The muonic ion pμμ with rounded masses: a moment bootstrap for the energy, and which identities to add

Particles 1, 2 and 3 move with masses 1, 1 and 9 and charges −1, −1 and 1, and their centre of mass is at rest. The distances of 1 and 2 from 3 are a and b, and from each other u. Throughout, ∇² stands for Σ∇ᵢ²/mᵢ and ∇f·∇g for Σ∇ᵢf·∇ᵢg/mᵢ, summed over the moving particles. E is the ground-state energy. In units with ħ = 1, in which the Coulomb energy of unit charges at unit distance is 1,
  H = −∇²/2 + V, with V = −1/a − 1/b + 1/u.
A large variational calculation gives E ≈ −0.47253 (computed), and the continuum starts at −0.45. The task is to prove a lower bound without a basis set.

Use Hylleraas's coordinates s = a + b, t = a − b and u. Let p = ab, and let c = (a² + b² − u²)/(2ab) be the cosine of the angle at 3. So V = 1/u − s/p, and the configurations are |t| ≤ u ≤ s. The lowest state is unique and has no nodes, so it is a function of s, t and u that is even in t. With Δ = ∇²,
  |∇s|² = 20/9 + 2c/9, |∇t|² = 20/9 − 2c/9, |∇u|² = 2, ∇s·∇t = 0, ∇s·∇u = s(1 − c)/u, ∇t·∇u = t(1 + c)/u, Δs = 20s/(9p), Δt = −20t/(9p), Δu = 4/u.

Let ψ be the lowest state, ⟨X⟩ the mean of X with weight |ψ|², and g = ∇ ln ψ. For any function f, ⟨f(H − E)⟩ = 0, which after integrating by parts reads
  ⟨f|g|²/2 + f(V − E) − Δf/4⟩ = 0.
For any vector field Y, integrating by parts gives
  ⟨Y·g + div Y/2⟩ = 0,
where div(h∇v) = ∇h·∇v + hΔv. Here Y and ∇f must stay bounded near the charges, have no jumps, and grow at most like a power, so that no boundary term is left. The bootstrap keeps a few of these identities, forgets that they come from a wave function, and allows any probability distribution of the configuration and of g that satisfies them. The bound is the lowest energy of any allowed distribution. An identity that this distribution already satisfies can't improve it alone. One that it violates may not either, if other distributions tie with it. To prove a bound, add the identities with multipliers, so that f and Y become sums, and κ multiplies the virial theorem, ⟨|g|²/2 − V′/2⟩ = 0, where V′ is the derivative of V with respect to a dilation, which multiplies each term by its degree in length. Completing the square in g gives
  ⟨f(V − E) − κV′/2 − Δf/4 + div Y/2 − |Y|²/(2(f + κ))⟩ ≤ 0, provided that f ≥ 0 and f + κ ≥ 0.
So if the function in these brackets is nowhere negative with E₀ in place of E, then (E − E₀)⟨f⟩ ≥ 0, and E ≥ E₀. “Proved” means that this was verified rigorously for all configurations by Bernstein subdivision. Proved bounds are rounded down, and the gaps and their percentages come from the bounds and E as printed. Limits are for ε → 0⁺, and a vanishing probability can still add to a mean that is large there. The distributions are rounded, so they meet even the kept identities only to within about 3% of their terms.

Each round scans a list of 25 simple identities for single additions, taking each f with its matching Y. It also looks for groups, by adding all the identities up to some degree and, if they gain, dropping the least useful in turn. It sets aside additions that gain too little, are numerically doubtful, or would bring more than 8 new identities or 20 in all. Of the rest it keeps the one with the largest estimate of ln(old gap/new gap)/(n + 1), even if another has a better bound. Here n is the number of identities added, and the gap is to the computed E. Any other additions shown are picked afterwards, and only if their bounds are worse and don't nearly tie. The tests on the distributions also come afterwards, and play no part in the choice.

Start with (1) and (2):
  (1) f = 1: ⟨|g|²⟩/2 + ⟨1/u⟩ − ⟨s/p⟩ − E = 0.
  (2) Y = ∇s: ⟨∇s·g⟩ + 10⟨s/p⟩/9 = 0.
With f = 1 and Y = 0.9∇s, E ≥ −0.99 is proved, which leaves a gap of 0.52 to the computed E.
The allowed distribution with the lowest energy is about this one (computed), which no wave function has:
  probability 1 at s = 2/ε, t = 1/ε, u = 1/ε (both far away, in line on the same side of 3), with g = −0.9∇s
  probability 0.99ε at s = 5 + ε, t = 5, u = 5 (particle 2 at 3, in line on the same side of 3), with g = −0.9∇s

Round 1. Some of the candidate identities, tested on this distribution with E = −0.99:
  (3) f = u: ⟨u|g|²⟩/2 − ⟨1/u⟩ + 1 − ⟨su/p⟩ − E⟨u⟩ = 0.
    Here the left side tends to +∞.
  (4) Y = u∇s: ⟨u∇s·g⟩ + ⟨s(1 − c)/u⟩/2 + 10⟨su/p⟩/9 = 0.
    Here the left side tends to −∞.
  (5) Y = t∇t: ⟨t∇t·g⟩ + ⟨10 − c⟩/9 − 10⟨t²/p⟩/9 = 0.
    Here the left side is 0 + 1.0 − 12.5 ≈ −11.5.
  (6) Y = ∇u: ⟨∇u·g⟩ + 2⟨1/u⟩ = 0.
    Here the left side is 0 + 0 ≈ 0.00.
  (7) f = s: ⟨s|g|²⟩/2 + ⟨s/u⟩ − 5⟨s/p⟩/9 − ⟨s²/p⟩ − E⟨s⟩ = 0.
    Here the left side tends to +∞.
  (8) Y = s∇s: ⟨s∇s·g⟩ + ⟨10 + c⟩/9 + 10⟨s²/p⟩/9 = 0.
    Here the left side tends to −∞.
  (9) The virial theorem, from ⟨[H, G]⟩ = 0 for the generator G of dilations: ⟨|g|²⟩/2 + ⟨1/u⟩/2 − ⟨s/p⟩/2 = 0.
    Here the left side is 0.990 + 0 − 0.990 ≈ 0.000.
Adding identities to those kept so far would give (computed):
  (3), (4) and (5): E ≥ −0.54
  (6): no gain (meaning under about 1% of what is left to gain)
  (7) and (8): no gain
  (9): no gain
Keep (3), (4) and (5). Leaving one of them out would give, for example (computed):
  (3) and (5) alone: no gain
With f = 1 + 0.25u and Y = (0.93 + 0.1u)∇s − 0.13t∇t, E ≥ −0.537 is proved, which leaves a gap of 0.064.
The allowed distribution with the lowest energy is about this one (computed), which no wave function has:
  probability 0.63 at s = 6.5, t = 4.18, u = 4.18 (in line on the same side of 3), with g = −0.659∇s + 0.266∇t
  probability 0.37 at s = 2.91, t = 1.56, u = 2.91 (in line on opposite sides of 3), with g = −0.707∇s + 0.12∇t
  probability 0.0029ε² at s = ε + ε², t = ε, u = ε (both at 3, in line on the same side of 3), with g = −0.93∇s

Round 2. Some of the candidate identities, tested on this distribution with E = −0.537:
  (9) as above.
    Here the left side is 0.570 + 0.139 − 0.690 ≈ 0.019.
  (6) as above.
    Here the left side is −0.188 + 0.556 ≈ 0.368.
  (10) Y = u∇u: ⟨u∇u·g⟩ + 3 = 0.
    Here the left side is −0.12 + 3.00 ≈ 2.88.
Adding identities to those kept so far would give (computed):
  (9): no gain
  (6): E ≥ −0.530
  (10): E ≥ −0.512
Keep (10). With f = 1 + 0.6777u and Y = (0.98 + 0.38u)∇s − 0.23t∇t + 0.033u∇u, E ≥ −0.513 is proved, which leaves a gap of 0.040.

Round 3. Some of the candidate identities:
  (11) f = u²: ⟨u²|g|²⟩/2 − 3 + ⟨u⟩ − ⟨su²/p⟩ − E⟨u²⟩ = 0.
  (12) Y = u²∇s: ⟨u²∇s·g⟩ + ⟨s(1 − c)⟩ + 10⟨su²/p⟩/9 = 0.
  (13) Y = tu∇t: ⟨tu∇t·g⟩ + ⟨t²(1 + c)/u⟩/2 + ⟨u(10 − c)⟩/9 − 10⟨t²u/p⟩/9 = 0.
  (14) f = t²: ⟨t²|g|²⟩/2 + ⟨c − 10⟩/9 + ⟨t²/u⟩ + 10⟨t²/p⟩/9 − ⟨st²/p⟩ − E⟨t²⟩ = 0.
  (15) f = s²: ⟨s²|g|²⟩/2 − ⟨10 + c⟩/9 + ⟨s²/u⟩ − 10⟨s²/p⟩/9 − ⟨s³/p⟩ − E⟨s²⟩ = 0.
  (16) Y = s²∇s: ⟨s²∇s·g⟩ + 2⟨s(10 + c)⟩/9 + 10⟨s³/p⟩/9 = 0.
Adding identities to those kept so far would give (computed):
  (9): E ≥ −0.511
  (9), (11), (12), (13) and (14): E ≥ −0.500
  (6): no gain
  (15) and (16): no gain
Keep (9), (11), (12), (13) and (14). Leaving one of them out would give, for example (computed):
  (11), (12), (13) and (14) alone: E ≥ −0.503
  (9), (11), (12) and (13) alone: E ≥ −0.507
With f = 1 + 1.49u + 0.024t² + 0.03262u², Y = (1.35 + 0.95u + 0.02u²)∇s + (−0.39t − 0.031tu)∇t + 0.12u∇u and κ = 1, E ≥ −0.502 is proved, which leaves a gap of 0.029.
The allowed distribution with the lowest energy is about this one (computed), which no wave function has:
  probability 0.48 at s = 6.62, t = 3.74, u = 5.58 (99° apart as seen from 3), with g = −0.624∇s + 0.18∇t − 0.057∇u
  probability 0.29 at s = 2.4, t = 0, u = 2.4 (in line on opposite sides of 3), with g = −0.65∇s − 0.05∇u
  probability 0.23 at s = 4.8, t = 3.43, u = 3.43 (in line on the same side of 3), with g = −0.623∇s + 0.219∇t − 0.053∇u
  probability 1.6ε³ at s = 1/ε + ε, t = 1/ε, u = 1/ε (particle 2 at 3, particle 1 far away, in line on the same side of 3), with g = −0.353∇s + 0.548∇t
  probability 0.91ε² at s = 1.3/ε, t = 1/ε, u = 1.3/ε (both far away, in line on opposite sides of 3), with g = −0.427∇s + 0.509∇t
  probability 0.45ε² at s = 1/ε² + 2/ε, t = 1/ε, u = 2/ε (both far away, in the same direction from 3), with g = −0.518∇s + 0.401∇t
  probability 0.027ε at s = 5 + ε, t = 0, u = ε (particles 1 and 2 together), with g = −0.675∇s

Round 4. Some of the candidate identities, tested on this distribution with E = −0.502:
  (6) as above.
    Here the left side is −0.744 + 0.602 ≈ −0.142.
  (7) as above.
    Here the left side is 2.73 + 1.32 − 0.72 − 5.86 + 2.72 ≈ 0.19.
  (8) as above.
    Here the left side is −7.81 + 1.10 + 6.51 ≈ −0.20.
  (17) Y = t²∇u: ⟨t²∇u·g⟩ + ⟨t²(3 + c)/u⟩ = 0.
    Here the left side is −5.49 + 6.59 ≈ 1.10.
  (18) f = su: ⟨su|g|²⟩/2 + ⟨s(c − 3)/u⟩/2 + ⟨s⟩ − 5⟨su/p⟩/9 − ⟨s²u/p⟩ − E⟨su⟩ = 0.
    Here the left side tends to +∞.
  (19) Y = su∇s: ⟨su∇s·g⟩ + ⟨s²(1 − c)/u⟩/2 + ⟨u(10 + c)⟩/9 + 10⟨s²u/p⟩/9 = 0.
    Here the left side tends to −∞.
  (20) Y = su∇u: ⟨su∇u·g⟩ + ⟨s(7 − c)⟩/2 = 0.
    Here the left side tends to +∞.
  (21) Y = st∇t: ⟨st∇t·g⟩ + ⟨s(10 − c)⟩/9 − 10⟨st²/p⟩/9 = 0.
    Here the left side tends to +∞.
  (22) Y = u²∇u: ⟨u²∇u·g⟩ + 4⟨u⟩ = 0.
    Here the left side is −14.9 + 16.7 ≈ 1.8.
Adding identities to those kept so far would give (computed):
  (6), (7), (8), (17), (18), (19), (20) and (21): E ≥ −0.4852
  (6): E ≥ −0.4993
  (7) and (8): no gain
  (18) and (19): no gain
  (22): no gain
Keep (6), (7), (8), (17), (18), (19), (20) and (21). Leaving one of them out would give, for example (computed):
  (6), (7), (8), (17), (18), (19) and (20) alone: E ≥ −0.4908
  (6), (7), (8), (17), (18), (19) and (21) alone: E ≥ −0.4873
With f = 1 + 0.4s + 0.649u + 0.365su + 0.051t² − 0.3096u², Y = (2.06 + 0.4s + 0.342u + 0.19su − 0.133u²)∇s + (−0.33t − 0.12st + 0.081tu)∇t + (−0.7 + 0.062u − 0.02su + 0.02t²)∇u and κ = 2.1, E ≥ −0.4857 is proved, which leaves a gap of 0.013.
One more round was tried, but did not end in a better proved bound.

With 19 identities, the gap is 2.5% of the first one, and 58% of the binding energy.